N-representability conditions beyond T1 and T2: 7 electrons in 6 orbitals of the radical [C]#COC with its C1–C2–O angle at 140°

The radical C₃H₃O (SMILES [C]#COC, with its heavy atoms numbered from the left), with its C1–C2–O angle set to 140°. Bond lengths in Å: C1–C2 1.23; C2–O 1.30. We keep 7 electrons in 6 atom-centred combinations of ROHF/6-31G* orbitals of the doublet, and freeze the other 22. They are 1 = sp(C2), 2 = p(O), 3 = sp(C1), 4 = p(C1), 5 = p(C2), 6 = p′(C1).

H = Σ h_pq E_pq + ½ Σ (pq|rs)(E_pq E_rs − δ_qr E_ps), where E_pq = a_p†a_q + b_p†b_q, and a and b annihilate up and down electrons. Our bounds are for this finite model, defined by these rounded integrals, with h_pq = h_qp, (pq|rs) = (qp|rs) = (rs|pq) and all others zero. Repulsion integrals under 2 were replaced by their mean field. All energies are in millihartree.
h11 = −2604, h22 = −2550, h33 = −2627, h44 = −2571, h55 = −2566, h66 = −2568, h12 = 116, h13 = 45, h14 = 1, h15 = 1, h16 = 133, h23 = 12, h25 = −4, h26 = −7, h36 = −11, h45 = −152
(11|11) = 647, (11|22) = 339, (11|33) = 295, (11|44) = 350, (11|55) = 569, (11|66) = 358, (22|22) = 781, (22|33) = 194, (22|44) = 225, (22|55) = 351, (22|66) = 215, (33|33) = 654, (33|44) = 554, (33|55) = 296, (33|66) = 553, (44|44) = 618, (44|55) = 359, (44|66) = 559, (55|55) = 639, (55|66) = 348, (66|66) = 634
(12|12) = 5, (13|13) = 3, (14|14) = 5, (15|15) = 39, (16|16) = 10, (34|34) = 83, (35|35) = 3, (36|36) = 80, (45|45) = 7, (46|46) = 34
(11|12) = 7, (11|13) = 5, (11|16) = 7, (11|23) = −2, (11|36) = 7, (11|45) = −8, (22|12) = −9, (22|13) = 5, (22|23) = −4, (22|26) = 3, (22|36) = 13, (22|45) = −12, (33|12) = 7, (33|13) = 5, (33|16) = 11, (33|23) = 7, (33|26) = 4, (33|36) = 19, (33|45) = −15, (44|12) = 9, (44|13) = −3, (44|16) = 6, (44|23) = 2, (44|26) = 3, (44|36) = 3, (44|45) = −4, (55|12) = 3, (55|13) = 6, (55|16) = 2, (55|23) = −2, (55|36) = 8, (55|45) = −6, (66|12) = 10, (66|13) = −6, (66|16) = 10, (66|23) = 2, (66|26) = 5, (66|36) = −12, (66|45) = −5
(13|36) = 7, (14|15) = −2, (14|34) = −11, (14|35) = 2, (14|46) = 2, (15|35) = −2, (15|46) = −5, (16|36) = −13, (16|45) = −4, (24|34) = −2, (34|35) = −10, (34|46) = −8, (34|56) = 2, (35|46) = 2, (36|45) = 2

We want a narrow window on the energy E of the lowest doublet. What should we reach for if even the three-index conditions T1 and T2 aren't enough? The variational 2-RDM (two-electron reduced density matrix) lower bound, or bootstrap, is a semidefinite program. Its unknowns are the one- and two-body moments (expectation values), and it minimizes ⟨H⟩ under conditions that the true state meets. The moments that it finds, the minimizer, need not be those of any state. They can be taken real, and averaged over spin rotations. For an open shell, averaging over rotations makes the program smaller but the bound weaker. We start with the sum rules ⟨N⟩ = 7, ⟨E_pq N⟩ = 7⟨E_pq⟩ and ⟨S²⟩ = ¾, and with ⟨O†O⟩ ≥ 0 for every O that removes two electrons (the P condition), adds two (Q) or moves one (G). Once we have added the three-index conditions, we set a target for the gap. At each step we try several further conditions, and keep the cheapest that meets the target, or else the cheapest that gains at least two thirds as much as the best.

For orbital 1, say, α1 = a1†a1, β1 = b1†b1, α1′ = 1 − α1, n1 = E11, m1 = 2 − n1, q1 = n1 − 1, S1 is its spin, and z1 and s1 project on zero and single occupation. A configuration lists the number of electrons in each orbital. The upper bound comes from a trial state, here the lowest doublet eigenvector, at −11121.024. Its main configurations, with their weights rounded down, are 122110 24.5%, 022111 12.3%, 121111 10.9%, 022021 8.4%, 122020 6.8%, 122200 6.6%. Numbers are computed in floating point unless they are called proved. Proved bounds are rounded outwards. Unproved energies and gains can be off by 1 in their last digit, as we round them so that they add up. Working uses the printed numbers, an expectation value given without working uses the unrounded moments, and a 0 may be a small number rounded.

P, Q and G give −11139.174, which leaves a gap of 18.150. We show a few of the moments, rounded, in units of 10⁻³. We mostly pick ones that differ a lot from the trial state's, or that a test below depends on.
moment | meaning | trial state | minimizer
q4 | excess electrons in p(C1) | −67 | −95
m3q4 | holes in sp(C1) times excess electrons in p(C1) | 30 | 44
q5q6 | excess electrons in p(C2) times excess electrons in p′(C1) | 14 | 47
S1·S6 | spin correlation of sp(C2) and p′(C1) | −55 | −85
S4·S6 | spin correlation of p(C1) and p′(C1) | 18 | 45
E61 | an electron from sp(C2) to p′(C1) | −483 | −499
E43² | a pair from sp(C1) to p(C1) | −45 | −96
Against the trial state, the minimizer changes the terms of H that move no electrons by −19.74. Among the others, it saves most on moving an electron from sp(C2) to p′(C1) (−5.31), then a pair from sp(C1) to p(C1) (−4.20), then a pair from sp(C1) to p′(C1) (−4.06).

Erdahl's T1 condition is ⟨O†O + OO†⟩ ≥ 0 for any sum O of products of three annihilators. The three-body terms cancel. T2 is like T1, but for products of a creator followed by two annihilators. The negative eigenvalues of the whole T1 matrix, over spin orbitals, add up to −387 in those units, with most weight on products of the orbitals 345 (15%), 134 (8%), 136 (7%) and 356 (6%). Those of T2 add up to −1476, led by 6†45 (3%), 4†45 (3%), 4†36 (3%) and 5†45 (3%).

To find the numbered tests, we scan thousands of simple inequalities at the minimizer, and pick a few that it breaks, favouring short ones with a large estimated gain.

(1) An odd number of electrons in p(O) and sp(C1) leaves a net spin. With Y = m2 + m3 − 2 q4 − 2 q5 − 1 and T = S2 + S3, Y + 2Tz is odd, so its square is at least 1, and averaging over rotations gives 3Y² + 4T² ≥ 3.
⟨Y²⟩ = ⟨9 − m2 − m3 + 4 q4 + 4 q5 + 2 z2 + 2 z3 − 4 s4 − 4 s5 + 2 m2m3 − 4 m2q4 − 4 m2q5 − 4 m3q4 − 4 m3q5 + 8 q4q5⟩ = 9000 − 164 − 289 + 4(−95) + 4(57) + 2(1) + 2(34) − 4(614) − 4(629) + 2(23) − 4(−25) − 4(21) − 4(44) − 4(−19) + 8(−365) = 535
⟨T²⟩ = ⟨¾ s2 + ¾ s3 + 2 S2·S3⟩ = ¾(162) + ¾(221) + 2(−15) ≈ 257
⟨3Y² + 4T² − 3⟩ = 3(535) + 4(257) − 3000 = −367, which is impossible. The trial state gives 82.

(2) This tests the amplitude for moving an electron from sp(C2) to p′(C1) with the T2 operators u = a6†a4a5, v = a1†a4a5 and w = b6†b4a5, writing (u,v) for ⟨u†v + vu†⟩.
(u,u) = ⟨α4α5α6′ + α4′α5′α6⟩ = ⟨¼ + ¼ q4q5 − ¼ q4q6 − ¼ q5q6 + ⅓ S4·S5 − ⅓ S4·S6 − ⅓ S5·S6⟩ = 250 + ¼(−365) − ¼(−15) − ¼(47) + ⅓(−447) − ⅓(45) − ⅓(−43) ≈ 1.1
(v,v) = ⟨α1′α4α5 + α1α4′α5′⟩ = ⟨¼ − ¼ q1q4 − ¼ q1q5 + ¼ q4q5 − ⅓ S1·S4 − ⅓ S1·S5 + ⅓ S4·S5⟩ = 250 − ¼(108) − ¼(−109) + ¼(−365) − ⅓(−43) − ⅓(42) + ⅓(−447) ≈ 10.3
(w,w) = ⟨β4α5β6′ + β4′α5′β6⟩ = ⟨¼ + ¼ q4q5 − ¼ q4q6 − ¼ q5q6 − ⅓ S4·S5 − ⅓ S4·S6 + ⅓ S5·S6⟩ = 250 + ¼(−365) − ¼(−15) − ¼(47) − ⅓(−447) − ⅓(45) + ⅓(−43) ≈ 270
(u,v) = ⟨a6†a1 − a6†a1α4 − a6†a1α5⟩ = ⟨⅙ E61 − ⅙ E61q4 − ⅙ E61q5 + ⅙ E41E64 + ⅙ E51E65⟩ = ⅙(−499) − ⅙(76) − ⅙(−30) + ⅙(214) + ⅙(259) = −12
(u,w) = ⟨a4†b6†b4a6⟩ = ⟨−⅔ S4·S6⟩ = −⅔(45) = −30
(v,w) = ⟨a4†b6†b4a1⟩ = ⟨⅙ E61 + ⅙ E61q4 + ⅓ E41E64⟩ = ⅙(−499) + ⅙(76) + ⅓(214) ≈ 0.8
For O = 9u + 6v + w, (O,O) = 81(1.1) + 36(10.3) + 270 + 108(−12) + 18(−30) + 12(0.8) = −1096.5, which is impossible. The trial state gives 674.

T2′ extends T2 by letting each of its two squares add its own single annihilators, on any of the same orbitals, to O.
Adding all of T1, which costs 2695, leaves 5.823. Adding all of T2′ as well, which costs 30201, leaves 1.021.

Step 1. Together they give −11122.045, which leaves a gap of 1.021. We set a target of 0.07. The unit is now 10⁻⁴.
moment | meaning | trial state | minimizer
m3 | holes in sp(C1) | 2696 | 2761
S1·S6 | spin correlation of sp(C2) and p′(C1) | −547 | −572
S5·S6 | spin correlation of p(C2) and p′(C1) | −185 | −201
E61 | an electron from sp(C2) to p′(C1) | −4826 | −4838
E63² | a pair from sp(C1) to p′(C1) | −1367 | −1392
Against the trial state, the minimizer changes the terms of H that move no electrons by −2.17. Among the others, it saves most on moving an electron from sp(C2) to p′(C1) (−0.36), then a pair from sp(C1) to p′(C1) (−0.20).

We can ask that a few orbitals have a positive reduced density matrix, with only the electron numbers and spins that the other orbitals can complete. Its higher moments are new unknowns, shared with any other condition on those orbitals. Three-positivity is ⟨O†O⟩ ≥ 0 for every O with terms of degree one and three, with the three-body moments as new unknowns.
A condition's cost is its number of Lagrange multipliers: one for an equation or inequality, and r(r + 1)/2 for each spin block with r rows, which makes 2034 for P, Q and G. Its least eigenvalue is that of its matrix at the current minimizer, in the moments' units, with a row for each distinct product of operators. Its gain is the rise in the bound when we add it and solve again. A density matrix has a row for each allowed state. Higher moments are chosen to make the least eigenvalue as large as possible, even where kept conditions share them.
To search for good orbitals for a type and size of condition, we find its least eigenvalue on up to 20 sets, and try those where it is lowest.
condition | cost | least eigenvalue | gain
density matrix of {1,3,6} | 104 | −0.27 | 0.014
density matrix of {1,2,3,6} | 846 | −0.12 | 0.032
density matrix of {1,3,5,6} | 846 | −0.12 | 0.126
density matrix of {3,4,5,6} | 846 | −0.15 | 0.186
density matrices of all triples | 2080 | −0.27 | 0.019
three-positivity on {1,2,3,6} | 5732 | −2.5 | 0.026
three-positivity on {1,2,3,4,6} | 21330 | −3.7 | 0.122
three-positivity on {1,3,4,5,6} | 21330 | −4.9 | 0.599
We keep three-positivity on {1,3,4,5,6}, and the gap falls to 0.422.

Step 2.
moment | meaning | trial state | minimizer
S2·S4 | spin correlation of p(O) and p(C1) | 3 | −2
S4·S6 | spin correlation of p(C1) and p′(C1) | 176 | 184
S5·S6 | spin correlation of p(C2) and p′(C1) | −185 | −192
E61 | an electron from sp(C2) to p′(C1) | −4826 | −4830
E63² | a pair from sp(C1) to p′(C1) | −1367 | −1391

The Brillouin conditions are ⟨[H, E_pq]⟩ = 0, which holds in any eigenstate.
condition | cost | least eigenvalue | gain
Brillouin conditions | 15 | – | 0.002
density matrix of {1,2,6} | 104 | 0 | 0.000
density matrix of {1,2,3,6} | 846 | −0.01 | 0.022
density matrix of {1,3,4,6} | 846 | −0.03 | 0.089
density matrix of {1,3,5,6} | 846 | −0.03 | 0.072
density matrix of {3,4,5,6} | 846 | −0.01 | 0.052
three-positivity on {1,2,3,6} | 5732 | −0.21 | 0.012
three-positivity on {1,2,3,4,6} | 21330 | −1.3 | 0.137
three-positivity on {1,2,3,5,6} | 21330 | −1.3 | 0.127
We keep three-positivity on {1,2,3,4,6}, and the gap falls to 0.285.

Step 3.
moment | meaning | trial state | minimizer
S2·S4 | spin correlation of p(O) and p(C1) | 3 | −2
S2·S5 | spin correlation of p(O) and p(C2) | −4 | 1
S4·S6 | spin correlation of p(C1) and p′(C1) | 176 | 182
E63 | an electron from sp(C1) to p′(C1) | −1016 | −1020
E63² | a pair from sp(C1) to p′(C1) | −1367 | −1383

condition | cost | least eigenvalue | gain
density matrix of {1,2,6} | 104 | 0 | 0.001
density matrix of {1,3,4,6} | 846 | −0.01 | 0.082
density matrix of {1,3,5,6} | 846 | −0.01 | 0.057
density matrix of {3,4,5,6} | 846 | −0.01 | 0.056
three-positivity on {1,2,5,6} | 5732 | 0 | 0.000
three-positivity on {1,2,3,5,6} | 21330 | 0 | 0.018
three-positivity on {1,2,4,5,6} | 21330 | −0.02 | 0.013
The last addition has cut the gain of three-positivity on {1,2,3,5,6} from 0.127 to 0.018. We keep the density matrix of {1,3,4,6}, and the gap falls to 0.203.

We stop here, as the program now has too many unknowns.

These three additions cost 43506, and fall short of the target. Leaving out each addition in turn would lose 0.578, 0.130 and 0.082. With our additions but without T2′, the gap would be 0.259. For the member of the multiplet with Sz = S, which S₊ annihilates, instead of the average over rotations, P, Q, G, T1 and T2′ alone would leave 0.433.

For the conditions that we kept, the Lagrange multipliers write H as a constant plus terms with nonnegative expectation values (a sum-of-squares certificate, too long to print). Rounding them and the trial state, checking in exact arithmetic and rounding the result outwards proves −11121.227 ≤ E ≤ −11121.023.
Evaluating the certificate in the trial state shows where the remaining gap is, rounded so as to add up: 0.045 in all of T2′, 0.094 in three-positivity on {1,3,4,5,6}, 0.050 in three-positivity on {1,2,3,4,6} and 0.014 in the density matrix of {1,3,4,6}. The other conditions have under 0.001 each.